Ising network of seven spins with a mode that reaches two spins

With Pauli matrices X, Y, Z, and no cut-off on the quanta, whose energy is the unit,
H = h + a†a + gV(a + a†), g = 0.6,
h = 0.5(X₁ + X₂ + X₃ + X₄ + X₅ + X₆ + X₇) + Z₁Z₂ + Z₂Z₃ + Z₂Z₇ + Z₃Z₄ + Z₄Z₅ + Z₄Z₆ + Z₅Z₆ + Z₆Z₇,
V = Z₃ + Z₇.
Enclose the lowest energy E.

Bounds are rounded outwards (lower ones down, upper ones up). Gaps come from the printed numbers.

h has the lowest level −6.630. With |A|² = A†A, dropping |a + gV|² leaves h − 0.36V² ≥ −8.018, where
V² = 2 + 2Z₃Z₇.
The bound ignores the commutators
C = [h, V] = −i(Y₃ + Y₇),
D = [V, C] = −2(X₃ + X₇),
C†C = 2 + 2Y₃Y₇.

Eigenstates have ⟨[H, Va]⟩ = ⟨(C − V)a − gV²⟩ = 0. Adding cg times this and its adjoint turns the square into |a + g(1 − c)V − gcC|², and leaves h − g²[(1 + c²)V² − c(1 − c)D + c²C†C]. Its lowest level, a lower bound on E for any c, is at least −8.013 at c = 0.02, −8.011 at 0.03, −8.009 at 0.05, −8.014 at 0.1 and −8.031 at 0.15 (near the best of eleven values tried, 70 ms in all). For c = 0.05 the operator is
h − 0.3609V² + 0.0171D − 0.0009C†C = −0.7236 + 0.5(X₁ + X₂ + X₄ + X₅ + X₆) + 0.4658(X₃ + X₇) + Z₁Z₂ + Z₂Z₃ + Z₂Z₇ + Z₃Z₄ + Z₄Z₅ + Z₄Z₆ + Z₅Z₆ + Z₆Z₇ − 0.0018Y₃Y₇ − 0.7218Z₃Z₇.

The adiabatic bound works with the coordinate q = (a + a†)/2 instead. The zero-point energy of an oscillator of frequency κ gives a†a ≥ (1 − κ²)q² − (1 − κ)/2, and what is left can be minimized at each q. The lowest level of h + 1.2qV is concave in q, so it lies above its chords, and its slope is at most 2.4 in size. At q = 0, ±0.2, …, ±1.4 it is at least −6.631, −7.081, −7.545, −8.014, −8.484, −8.957, −9.43, −9.905. With κ = 0.15 the worst piece is −6.58 − 2.375q + 0.9775q² − 0.425, at q ≈ 1.215, so E ≥ −8.448. A finer and wider grid gives −8.448 at κ = 0.15, and a coherent state at q = 1.2 gives E ≤ −7.989.

Ritz gives −7.384 with 1 quantum, −7.725 with 2, −7.955 with 4 and −7.99300 with 8. From below, E ≥ x if every 128×128 pivot Fₙ = h + n − x − (n + 1)g²VFₙ₊₁⁻¹V is positive, where a completed square shows Fₙ ≥ n/2 for large n. With that and Ritz at 21 quanta, E is in [−7.9931200, −7.9931199] (0.3 s). Relative to the shift from h's level (≈ 1.36) the gaps are 1.8% (square), 1.2% (commutator) and 33% (adiabatic).

uncertified means | h | V² | D | C†C
lowest level at c = 0 | −6.61 | 3.91 | 0.84 | 1.95
at c = 0.05 | −6.61 | 3.92 | 0.78 | 1.96
Ritz state, with ⟨a†a⟩ ≈ 1.4 | −6.59 | 3.94 | 0.65 | 2.00

As g varies, with the lower bounds on the left:
g | square | commutator (c) | adiabatic (κ) | E | coherent state
0.15 | −6.716 | −6.714 (0.1) | −6.933 (0.7) | [−6.712, −6.711] | −6.702
0.3 | −6.972 | −6.969 (0.1) | −7.314 (0.45) | [−6.960, −6.959] | −6.952
0.45 | −7.405 | −7.399 (0.05) | −7.807 (0.25) | [−7.385, −7.384] | −7.379
0.6 | −8.018 | −8.009 (0.05) | −8.448 (0.15) | [−7.994, −7.993] | −7.989
0.9 | −9.788 | −9.779 (0.05) | −10.245 (0.1) | [−9.764, −9.763] | −9.761
1.2 | −12.287 | −12.278 (0.03) | −12.755 (0.05) | [−12.267, −12.266] | −12.265